Building the Kantorovich potential of five electrons on 10 sites of a square lattice

A finite lattice model has five electrons, at most one per site. The sites are A (0,0), B (0,1), C (1,1), D (0,2), E (1,2), F (2,2), G (3,2), H (0,3), J (1,3), K (2,3):

  A
  B C
  D E F G
  H J K

The Coulomb pair energy 100/r is rounded to w = 100, 71, 50, 45, 35, 33, 32, 28 at squared distances r² = 1, 2, 4, 5, 8, 9, 10, 13. The mean occupations are ρ = A 0.4, B 0.6, C 0.8, D 0.8, E 0.6, F 0.4, G 0.2, H 0.6, J 0.4, K 0.2. A plan is a mixture of configurations (lists of occupied sites) with these means, and V is the least mean repulsion of any plan. No quantum state with these occupations has less.

The pair energies are
    B   C   D   E   F   G   H   J   K
A 100  71  50  45  35  28  33  32  28
B     100 100  71  45  32  50  45  35
C          71 100  71  45  45  50  45
D             100  50  33 100  71  45
E                 100  50  71 100  71
F                     100  45  71 100
G                          32  45  71
H                             100  50
J                                 100

Given any potential u on the sites, call a configuration's repulsion minus its sum of u its net energy. If c is the lowest of the 252 net energies, averaging gives V ≥ c + Σ u_i ρ_i. Start from the Hartree potential Σ_{j≠i} w_ij ρ_j, rounded: u = A 242, B 322, C 299, D 321, E 367, F 293, G 214, H 276, J 314, K 271. The lowest is ABEHK, with c = 554 − 242 − 322 − 367 − 276 − 271 = −924, so V ≥ −924 + 1511.6 = 587.6.

If every lowest configuration has at most k electrons in a set S, but ρ(S) > k, raising u on S by δ gains δ(ρ(S) − k), until a fuller configuration ties. Each step scans many sets for an S with a large gain. It lists the configurations that are lowest, then one that ties with them soonest and its present net energy.
1. S = BCD has ρ = 2.2 but gets 1 from ABEHK. BCDGJ has 3 there, at 592 − 322 − 299 − 321 − 214 − 314 = −878, so δ = 46/2 = 23. Now u = (242, 345, 322, 344, 367, 293, 214, 276, 314, 271), c = −947, V ≥ 615.2.
2. S = DH has ρ = 1.4 but gets 1 from ABEHK, BCDGJ. ACDHK has 2 there, at 538 − 242 − 322 − 344 − 276 − 271 = −917, so δ = 30. Now u = (242, 345, 322, 374, 367, 293, 214, 306, 314, 271), c = −977, V ≥ 627.2.
3. S = ABCDEHJ has ρ = 4.2 but gets 4 from ABEHK, ACDHK, BCDGJ, BCDHK. ACDHJ has 5 there, at 623 − 242 − 322 − 374 − 306 − 314 = −935, so δ = 42. Now u = (284, 387, 364, 416, 409, 293, 214, 348, 356, 271), c = −1145, V ≥ 635.6.
4. S = CDEFGH has ρ = 3.4 but gets at most 3 from ABEHK, ACDHJ, ACDHK, BCDGJ, BCDHK. ACDEH has 4 there, at 686 − 284 − 364 − 416 − 409 − 348 = −1135, so δ = 10. Now u = (284, 387, 374, 426, 419, 303, 224, 358, 356, 271), c = −1175, V ≥ 639.6.
5. S = EFJK has ρ = 1.6 but gets 1 from ACDEH, ACDHJ, ACDHK, BCDGJ, BCDHK, BDEGH. BCDFJ has 2 there, at 674 − 387 − 374 − 426 − 303 − 356 = −1172, so δ = 3. Now u = (284, 387, 374, 426, 422, 306, 224, 358, 359, 274), c = −1178, V ≥ 641.4.
6. S = EFK has ρ = 1.2 but gets at most 1 from ACDEH, ACDHJ, ACDHK, BCDFJ, BCDGJ, BCDHK, BDEGH. BCEHK has 2 there, at 638 − 387 − 374 − 422 − 358 − 274 = −1177, so δ = 1. Now u = (284, 387, 374, 426, 423, 307, 224, 358, 359, 275), c = −1179, V ≥ 641.6.
7. S = AEFGJK has ρ = 2.2 but gets at most 2 from ACDEH, ACDHK, BCDFJ, BCDHK, BCEHK, BDEGH. ACDFJ has 3 there, at 572 − 284 − 374 − 426 − 307 − 359 = −1178, so δ = 1. Now u = (285, 387, 374, 426, 424, 308, 225, 358, 360, 276), c = −1181, V ≥ 641.8.

The lowest configurations can now be mixed into ρ, and such a plan attains the bound:
probability | configuration | repulsion | sum of u
0.2 | ACDEH | 71 + 50 + 45 + 33 + 71 + 100 + 45 + 100 + 100 + 71 = 686 | 1867
0.2 | ACDFJ | 71 + 50 + 35 + 32 + 71 + 71 + 50 + 50 + 71 + 71 = 572 | 1753
0.2 | BCDFJ | 100 + 100 + 45 + 45 + 71 + 71 + 50 + 50 + 71 + 71 = 674 | 1855
0.2 | BCEHK | 100 + 71 + 50 + 35 + 100 + 45 + 45 + 71 + 71 + 50 = 638 | 1819
0.2 | BDEGH | 100 + 71 + 32 + 50 + 100 + 33 + 100 + 50 + 71 + 32 = 639 | 1820
Hence V = 0.2·686 + 0.2·572 + 0.2·674 + 0.2·638 + 0.2·639 = 641.8, which is 113.92 below the mean field, Σ_{i<j} w_ij ρ_i ρ_j = 755.72. Relative to that 113.92, the gap was 48% initially, 13% after step 2, 1.9% after step 4 and 0.18% after step 6.

Other starting points would have given:
trial potential | u, rounded | lowest | V ≥ | gap
zero | 0, 0, 0, 0, 0, 0, 0, 0, 0, 0 | ACGHK | 448 | 170%
the Fermi–Amaldi potential, 4/5 of Σ_{j≠i} w_ij ρ_j | 193, 258, 239, 257, 294, 235, 171, 221, 251, 217 | ABEHK | 580.8 | 54%
the potential of ρ less the one unit of charge nearest the site (its own first) | 182, 282, 279, 301, 327, 233, 150, 236, 254, 191 | BCEGH | 628.8 | 11%